One electron on the bare nuclei of phosphorus trifluoride

The 4 nuclei of F₃P are fixed by this idealized Z-matrix, in bohr and degrees:
F1
P2 F1 2.98
F3 P2 2.98 F1 94.8
F4 P2 2.98 F1 94.8 F3 95
One nonrelativistic electron in ℝ³ has H = −½Δ − Σ Zᵢ/rᵢ in atomic units. We enclose the deepest levels of this ion, F₃P⁴¹⁺.

Bounds are rounded outwards (lower ones down, upper ones up). Percentages come from the printed numbers.

Near a nucleus Z, the other 3 attract by Φ + U₁ + U₂ + …, where the multipole Uₗ has the angular mean square (Mₗrˡ)²/(2l+1), so M₁ is the field. Its 1s level should be near e = −Z²/2 − Φ. Distances are shown rounded, but all sums use them unrounded.
F1: Φ = 15/2.98 + 2×9/4.39 ≈ 9.136, so e ≈ −49.636. The fields, 1.7 from P2, 0.47 from F3 and 0.47 from F4, combine to M₁ = 2.42; M₂ = 0.646 and M₃ = 0.187.
P2: Φ = 3×9/2.98 ≈ 9.060, so e ≈ −121.560. The fields, 1.0 from F1, 1.0 from F3 and 1.0 from F4, combine to M₁ = 1.60; M₂ = 0.084 and M₃ = 0.220.
F3 and F4: Φ = 9/4.39 + 15/2.98 + 9/4.38 ≈ 9.140, so e ≈ −49.640. The fields at F3, 1.7 from P2, 0.47 from F4 and 0.47 from F1, combine to M₁ = 2.42; M₂ = 0.645 and M₃ = 0.187.

Cutting space into disjoint balls and their exterior, with Neumann conditions, lowers every level. For a nucleus alone in a ball of radius d, the slopes of hydrogen's regular s and p solutions at Zd give floors, in units of Z²: P (d = 0.9) has its first two levels above −0.501×225 and −0.128×225; F (d = 1.1) has its first two levels above −0.501×81 and −0.142×81. In P2's ball the others attract by at most Σ Z/(distance − 0.9) ≈ 3×9/2.08, which rounds up to 13.0. The exterior's potential is harmonic, so it is lowest on some ball's surface. For each ball, here are that attraction, the floors under its first two levels, and the floor under the potential on its surface.
ball | others | first | second | surface
F1, F3, F4 | 13.5 | −54.1 | −25.1 | −21.7
P2 | 13.0 | −125.8 | −41.8 | −29.7
So at most 4 levels lie under ρ = −41.8, set by P2's second level, and the ground energy is at least −125.8, against −882 for the united atom.

With that count, Temple's lower bound lies about σ²/(−41.8 − e) under the energy of a trial function with variance σ². A plain 1s has σ² ≈ M₁²/Z² + 9M₂²/2Z⁴ + 45M₃²/Z⁶. The factor 1 + Σ Uₗ(1/(lZ²) + r/((l+1)Z)), over l ≤ L, cancels those multipoles and gains about 9M₁²/4Z⁴ + 15M₂²/2Z⁶ + 525M₃²/8Z⁸.
F1: σ² ≈ 2.42²/81 + 0.646²/1458 + 0.187²/11810 ≈ 0.073, and with every remainder bounded it is at most 0.073, costing 0.073/7.84 = 0.0093. Polarizing gains 0.0020 + 5.9×10⁻⁶ + 5.3×10⁻⁸, and leaves σ² ≤ 0.00044, 3.5×10⁻⁵, 3.1×10⁻⁵ for L = 1, 2, 3.
P2: σ² ≈ 1.60²/225 + 0.084²/11250 + 0.220²/253125 ≈ 0.011, and with every remainder bounded it is at most 0.012, costing 0.012/79.8 = 0.00015. Polarizing gains 0.00011 + 4.6×10⁻⁹ + 1.2×10⁻⁹, and leaves σ² ≤ 6.1×10⁻⁷, 3.0×10⁻⁷, 9.6×10⁻⁸ for L = 1, 2, 3.
F3 and F4: σ² ≈ 2.42²/81 + 0.645²/1458 + 0.187²/11810 ≈ 0.073, and with every remainder bounded it is at most 0.073, costing 0.073/7.84 = 0.0093. Polarizing gains 0.0020 + 5.9×10⁻⁶ + 5.3×10⁻⁸, and leaves σ² ≤ 0.00044, 3.5×10⁻⁵, 3.1×10⁻⁵ for L = 1, 2, 3.

Lehmann's method treats the 4 functions together: if (H−λ)(H−ρ) is negative on the span of m of them, m levels lie between λ and ρ. Terms between sites are bounded by Cauchy–Schwarz. This and Ritz's upper bounds take 0.3 s of interval arithmetic. The table has each level's enclosure without polarization, its widths before rounding as L grows, and the best enclosure.
level | near | L=0 | widths at L=1, 2, 3 | best | width/Φ
1 | P2 | [−121.56055, −121.56040] | 7×10⁻⁹, 3×10⁻⁹, 1×10⁻⁹ | [−121.560517095, −121.560517093] | 2×10⁻⁸%
2 | F3/F4 | [−49.6497, −49.6403] | 6×10⁻⁵, 4×10⁻⁶, 3×10⁻⁶ | [−49.642400, −49.642396] | 4×10⁻⁵%
3 | F3/F4 | [−49.6497, −49.6403] | 6×10⁻⁵, 4×10⁻⁶, 3×10⁻⁶ | [−49.642400, −49.642396] | 4×10⁻⁵%
4 | F1 | [−49.6458, −49.6364] | 6×10⁻⁵, 4×10⁻⁶, 3×10⁻⁶ | [−49.638475, −49.638470] | 5×10⁻⁵%

F3 and F4, 4.38 apart, have an element of H − e of at most 7×10⁻¹⁰ between their functions. Levels 2 and 3 aren't resolved, and differ by at most 4.0×10⁻⁶. Only the rounding of the Z-matrix makes Φ differ within {F1, F3, F4}, which symmetry would make equivalent. To more digits F1's e is in [−49.6364591, −49.6364590], so level 4 lies between 0.00201 and 0.00202 below it. The balls' −125.8 was 3.5% too low.